O(3) quantum rotors on the chain

Each site of the infinite chain has a unit vector n with 3 components, whose squared angular momentum L² has levels l(l + 1). A site has 2 neighbours.
H = ½ Σ L_i² − (2/3) Σ_⟨ij⟩ n_i·n_j.
Bound the ground-state energy per site, e.

Bounds are rounded outwards (lower ones down, upper ones up). Gaps come from the printed bounds.

Write the coupling as −(2/3)n·γn, where the matrix γ has 1/2 on bonds. Then −1 ≤ γ ≤ 1, and dropping L² gives e ≥ −2/3. Next give each bond the share |γ_ij| of its ends' kinetic energy. Its ground state is rotation invariant, and there it is |γ_ij| times the pendulum L² − (4/3) cos θ, with cos θ = n_i·n_j, which is tridiagonal on the zonal harmonics C_l, since cos θ C_l = ((l + 1)C_(l+1) + l C_(l−1))/(2l + 1). Its off-diagonal entries are negative, so putting any positive numbers in place of the C_l bounds it by the least ratio of a row's value to its C_l. Successive ratios C_l/C_(l−1) = 0.203, 0.0856, 0.0497, 1, 1, … give at least −0.2708. The shares add up to ½ per site, so e ≥ −0.136.

Completing a square gives L_i² ≥ div F_i − F_i² for any tangent field F_i. For a matrix B = b(γ), let F_i be the part of (Bn)_i tangent to the sphere, and s = n_i·(Bn)_i. Then L_i² ≥ 2(B_ii − s) + s² − (Bn)_i², and s² − 2s ≥ −1. What is left of H is a quadratic form in unit vectors, which its extreme eigenvalue bounds, so
e ≥ tr b − 1/2 − ½ max(b² + (4/3)γ),
with the trace taken per site and the maximum over −1 ≤ γ ≤ 1. Closed walks give tr γ² = 2/2² = 1/2, tr γ⁴ = 6/2⁴ and tr γ⁶ = 20/2⁶, while tr γ = tr γ³ = tr γ⁵ = 0.
b = 1.237 − 0.539γ has tr b = 1.237 and b² + (4/3)γ = 1.530169 − (229/1500000)γ + 0.290521γ² ≤ 1.8209, so e ≥ −0.174.
b = 1.284 − 0.563γ − 0.128γ² has tr b = 1.22 and b² + (4/3)γ = 1.648656 − (42169/375000)γ − 0.011735γ² + 0.144128γ³ + 0.016384γ⁴ ≤ 1.685, so e ≥ −0.123.
b = 1.276 − 0.523γ − 0.144γ² − 0.066γ³ has tr b = 1.204 and b² + (4/3)γ = 1.628176 − (511/375000)γ − 0.093959γ² − 0.017808γ³ + 0.089772γ⁴ + 0.019008γ⁵ + 0.004356γ⁶ ≤ 1.6286, so e ≥ −0.111.
The spherical model's b = √(4/3 + 0.236 − (4/3)γ) has tr b ≥ 1.1812 by Gauss quadrature, so e ≥ −0.104.

From above, independent rotors with |ψ|² = exp(κ cos θ) have ⟨cos θ⟩ = m(κ) = coth κ − 1/κ and energy ¼κm − (2/3)m². No κ that was tried goes below 0. Let h = (4/3)γn. The Jastrow state |ψ|² = exp(½β Σ n·h) has, by parts, the energy (¼β − ½)⟨n·h⟩. Take β = 0.97. Its bonds are independent, so ⟨n·h⟩ = (4/3)m(97/150) ≥ 0.2797, and e ≤ −0.072.

The table collects the lower bounds, by the degree of b. Gaps to −0.072 are relative to the best trial state's |e|, 0.072.
method | e ≥ | gap | seconds
single bonds | −0.136 | 89% | –
degree 1 | −0.174 | 142% | 0.002
degree 2 | −0.123 | 71% | 0.003
degree 3 | −0.111 | 54% | 0.005
degree 5 | −0.105 | 46% | 0.01
degree 8 | −0.104 | 44% | 0.02
square root | −0.104 | 44% | 0.1
So −0.104 ≤ e ≤ −0.072. Second-order perturbation theory gives −(4/9)/6 ≈ −0.074, which isn't excluded. Spin waves give −2/3 + 1.040 ≈ 0.37, above a trial state.

With N components, the coupling scaled as N(N − 1), and the better lower bound's gap relative to the size of the upper bound:
N | factor | e ≥ (bonds) | e ≥ (square root) | e ≤ | state | gap
2 | 1/3 | −0.0458 | −0.0440 | −0.0241 | Jastrow | 83%
5 | 10/3 | −0.445 | −0.294 | −0.238 | Jastrow | 24%
9 | 12 | −1.576 | −0.959 | −0.856 | Jastrow | 12%
16 | 40 | −5.224 | −3.041 | −2.846 | Jastrow | 6.9%
32 | 496/3 | −21.48 | −12.19 | −11.74 | Jastrow | 3.8%